Ground-state bootstrap of coupled anharmonic modes

On the whole of ℝ², with ħ = 1, H = ½(p_x² + p_y²) + V and
  V = −x² + 0.5x⁴ + 0.5y² + 0.25y⁴ + x²y² − xy².
Bound the ground energy E₀ on both sides.

Bounds, including derived ones, are rounded outwards (lower ones down, upper ones up). Widths, growth factors and percentages come from the printed numbers, and keep two significant digits.

The ground state is invariant under y → −y. The partial derivatives of V are
  V_x = 2x³ + 2xy² − y² − 2x
  V_y = 2x²y + y³ − 2xy + y
Stationarity, ⟨[H, O]⟩ = 0, gives
  O = xp_x: ⟨p_x²⟩ = 2⟨x⁴⟩ + 2⟨x²y²⟩ − ⟨xy²⟩ − 2⟨x²⟩
  O = yp_y: ⟨p_y²⟩ = 2⟨x²y²⟩ + ⟨y⁴⟩ − 2⟨xy²⟩ + ⟨y²⟩
  O = p_x: 2⟨x³⟩ + 2⟨xy²⟩ − ⟨y²⟩ − 2⟨x⟩ = 0
So E₀ = ⟨ε⟩, with ε = 1.5x⁴ + 3x²y² + 0.75y⁴ − 2.5xy² − 2x² + y².

Every state has ⟨O†O⟩ ≥ 0, and the ground state also has ⟨O†[H, O]⟩ ≥ 0, as O cannot lower its energy. For O = ∂_x + W, with a polynomial W, these are ⟨P⟩ ≥ 0 and ⟨N⟩ ≥ 0, where
  P = xV_x + W² − W_x, N = ½V_xx − 2WV_x + 0.5|∇W|², and likewise in the other variables.

From below:
  O = ∂_x − 0.4 + 0.5x + 0.3x² + 0.2y²: P₁ = 2.09x⁴ + 2.12x²y² + 0.04y⁴ + 0.3x³ − 0.8xy² − 1.99x² − 0.16y² − x − 0.34
  O = ∂_y + 1.6y − 0.6xy: P₂ = 2.36x²y² + y⁴ − 3.92xy² + 3.56y² + 0.6x − 1.6
  ε − 0.5P₁ − 0.5P₂ = 0.455x⁴ + 0.76x²y² + 0.23y⁴ − 0.15x³ − 0.14xy² − 1.005x² − 0.7y² + 0.2x + 0.97
This equals 0.36 + 0.18x²y² + vᵀGv, where the positive pivots of G's Gaussian elimination show that it is a sum of squares:
  v = (y², x², x, 1), G = [0.23, 0.29, −0.07, −0.35; 0.29, 0.455, −0.075, −0.52; −0.07, −0.075, 0.035, 0.1; −0.35, −0.52, 0.1, 0.61], pivots ≈ 0.23, 0.089, 0.012, 0.0058
Hence E₀ ≥ 0.36.

From above:
  O = ∂_x + 2.2x: N₃ = −8.8x⁴ − 8.8x²y² + 4.4xy² + 11.8x² + y² + 1.42
  O = ∂_y + 2.3y: N₄ = −9.2x²y² − 4.6y⁴ + 9.2xy² + x² − 3.1y² − x + 3.145
  −ε − 0.183N₃ − 0.194N₄ − 0.093V_x = 0.1104x⁴ + 0.3952x²y² + 0.1424y⁴ − 0.186x³ − 0.276xy² − 0.3534x² − 0.4886y² + 0.38x − 0.86999
This equals −1.33 + Σ vᵀGv:
  v = (y², x², x, 1), G = [0.1424, 0.1226, −0.108, −0.24905; 0.1226, 0.1104, −0.093, −0.22; −0.108, −0.093, 0.0866, 0.19; −0.24905, −0.22, 0.19, 0.46001], pivots ≈ 0.14, 0.0048, 0.0047, 0.018
  v = (xy, y), G = [0.15, −0.03; −0.03, 0.0095], pivots ≈ 0.15, 0.0035
Hence E₀ ≤ 1.33.

Give weight 1 to x and y and weight 2 to each momentum. Both conditions, for all O up to a total weight, and stationarity, for products of two such O, form a semidefinite program in the moments. Its least and greatest ⟨H⟩ bound E₀, and its duals are checked exactly. The width between the bounds is relative to the zero-point energy, E₀ − min V ≈ 1.30.

constraints | free moments | lower | upper | width | seconds
⟨V⟩ with position moments only | 8 | −0.5001 | none | — | 0.01
weight 2, without ⟨O†[H, O]⟩ ≥ 0 | 7 | 0.41 | none | — | 0.02
weight 2 (8 operators) | 10 | 0.41 | 1.24 | 0.64 | 0.02
weight 3 (16 operators) | 20 | 0.791 | 0.91 | 0.092 | 0.04
weight 4 (30 operators) | 30 | 0.80408 | 0.8089 | 0.0037 | 0.1
weight 5 (50 operators) | 48 | 0.80419284 | 0.804214 | 1.6×10⁻⁵ | 0.4
weight 6 (80 operators) | 65 | 0.80419347 | 0.80419354 | 5.4×10⁻⁸ | 2

Trial states give E₀ ≤ 0.820 (Hartree product) and E₀ ≤ 0.80419349 (44 oscillator states a variable). The bootstrap's upper bound passes the first at weight 4.

With constraints left out at weight 4, each bound's distance from the opposite end of the best interval, [0.80419347, 0.80419349], grows by the factor in brackets:

restriction | lower | upper
no O above weight 2 mixes variables | 0.789 (×130) | 0.885 (×17)
⟨O†O⟩ only without momenta | 0.58 (×2000) | 0.94 (×29)
⟨O†[H, O]⟩ ≥ 0 only to weight 3, stationarity kept | 0.7957 (×75) | 0.91 (×22)
⟨O†O⟩ only to weight 3 | 0.7977 (×57) | 0.865 (×13)
no O of weight 4 acts on y | 0.8025 (×15) | 0.852 (×10)

The same constraints bound other means. The further columns are uncertified.

mean of | certified at weight 4 | a loose optimum at weight 2, without ⟨O†[H, O]⟩ ≥ 0 | Hartree product state
x | [0.276, 0.288] | 0.078 | 0.31
x² | [0.5502, 0.5568] | 0.91 | 0.55
y² | [0.3310, 0.3323] | 0.32 | 0.32
x²y² | [0.1730, 0.1748] | 0.0019 | 0.18
x⁴ | [0.7312, 0.7396] | 1.06 | 0.73
p_x² | [0.5946, 0.6036] | 0.28 | 0.61

The variance of y is at least 0.331, so the dipole sum rule makes its polarizability at least 4 × 0.331² ≥ 0.438. A Gaussian with variances 0.41 and 0.32, centred at (0.26, 0), gives E₀ ≤ 0.8620, above the best upper bound by 4.4% of the zero-point energy. The harmonic approximation min V + ½Σω, with min V ≈ −0.5 and ω ≈ 2, 2.24, gives 1.62, which is provably too high.